Bottom of the lowest band, from local energies, in a body-centred cubic lattice with space group I4̄3m

A particle in the infinite continuum has H = −∇² + V, where

V = 5 C₁
C₁ = sin 2x sin y sin z + cyclic

Lengths are in units of a/2π and energies of (2πħ/a)²/2m, for a cube of side a. Reciprocal vectors G = (h, j, l) have integer entries with h + j + l even, and |G|² = h² + j² + l². Bound the least energy E₀, which is measured from V's mean. “+ cyclic” adds the two images, under x → y → z → x, of all the terms before it in its sum.

Bounds are rounded outwards (lower ones down, upper ones up). Percentages come from the printed numbers.

Term by term V ≥ −(5×3) = −15, and subdividing the cell proves V ≥ v = −9.75. To improve on E₀ ≥ −9.75, write H = (∇ + ∇S)†·(∇ + ∇S) + ε, with S real and periodic. Here ε = V + ∇²S − |∇S|² is the local energy of exp(−S). The first term is nonnegative and annihilates exp(−S), so min ε ≤ E₀ ≤ max ε (Barta).

Build S from C₁. Each symmetrized wave C below has −∇²C = tC, so its coefficient in ∇Cᵢ·∇Cⱼ is that in CᵢCⱼ times (tᵢ + tⱼ − t)/2.

wave | t | size at most
C₁ | 6 | 3
C₂ = cos(x + y) + cos(x − y) + cyclic | 2 | 6
C₃ = cos 2x + cos 2y + cos 2z | 4 | 3
C₄ = cos 2x cos y cos z + cyclic | 6 | 3
C₅ = cos(2x + 2y) + cos(2x − 2y) + cyclic | 8 | 6
C₆ = cos 3x cos y + cos 3x cos z + cyclic | 10 | 6
C₇ = cos 3x cos 2y cos z + cos 3x cos y cos 2z + cyclic | 14 | 6
C₈ = cos 4x + cos 4y + cos 4z | 16 | 3
C₉ = cos(3x + 3y) + cos(3x − 3y) + cyclic | 18 | 6
C₁₀ = cos 4x cos 2y + cos 4x cos 2z + cyclic | 20 | 6
C₁₁ = cos 3x cos 3y cos 2z + cyclic | 22 | 3
C₁₂ = cos 4x cos 2y cos 2z + cyclic | 24 | 3

C₁² = 3/8 + (1/8) C₂ − (1/4) C₃ − (1/4) C₄ + (1/16) C₅ − (1/4) C₆ + (1/4) C₇ − (1/8) C₈ + (1/8) C₉ + (1/8) C₁₀ − (1/4) C₁₁ − (1/8) C₁₂, so |∇C₁|² = 9/4 + (5/8) C₂ − C₃ − (3/4) C₄ + (1/8) C₅ − (1/4) C₆ − (1/4) C₇ + (1/4) C₈ − (3/8) C₉ − (1/2) C₁₀ + (5/4) C₁₁ + (3/4) C₁₂

For S = s₁C₁, ε has mean −2.25 s₁², and its terms include C₁ times 5 − 6 s₁.

The coefficient 5/6 would make ∇²S cancel V. Tuned for a term-by-term estimate, S = 0.33 C₁ gives
ε = −0.245025 + 3.02 C₁ − 0.0680625 C₂ + 0.1089 C₃ + 0.081675 C₄ − 0.0136125 C₅ + 0.027225 C₆ + 0.027225 C₇ − 0.027225 C₈ + 0.0408375 C₉ + 0.05445 C₁₀ − 0.136125 C₁₁ − 0.081675 C₁₂.
The waves add up to at most 11.756 in size, so E₀ ≥ −12.01, which is no better than v.

Tuned for the true minimum, S = 0.5 C₁ gives
ε = −0.5625 + 2 C₁ − 0.15625 C₂ + 0.25 C₃ + 0.1875 C₄ − 0.03125 C₅ + 0.0625 C₆ + 0.0625 C₇ − 0.0625 C₈ + 0.09375 C₉ + 0.125 C₁₀ − 0.3125 C₁₁ − 0.1875 C₁₂.
Subdivision proves −4.22 ≤ ε ≤ 3.9 everywhere.

Since min ε is concave in S, it can be maximized numerically, and then proved by subdivision. The listed waves join S in order of their terms' sizes in the last ε above. The shortfall is measured from the upper end of −2.040 ≤ E₀ ≤ −2.039, which Ritz's method and a Schur complement give in 732 fully symmetric functions (the ground state is positive, so it has that symmetry).

waves in S | rounded coefficient of C₁ | E₀ ≥ | relative shortfall | time
C₁ | 0.51 | −4.22 | 107% | 0.1 s
+ C₂, C₁₁ | 0.50 | −4.12 | 102% | 0.7 s
+ C₃, C₄, C₁₀ | 0.64 | −2.78 | 36% | 0.6 s
+ C₅, C₆, C₇, C₈, C₉, C₁₂ | 0.68 | −2.57 | 26% | 0.7 s

Add one wave to C₁ and optimize again, for six of the eleven others. C₂ with a rounded coefficient of 0.036 gives E₀ ≥ −4.13 (removing 4.1% of the shortfall), C₃ with 0.033 gives −3.83 (18%), C₄ with −0.16 gives −4.10 (5.5%), C₉ with −0.014 gives −4.05 (7.8%), C₁₀ with 0.020 gives −3.42 (37%) and C₁₁ with 0.0087 gives −4.13 (4.1%).

Second-order perturbation theory gives −5²×(3/8)/6 ≈ −1.563, which is provably too high, by about 23% of |E₀|.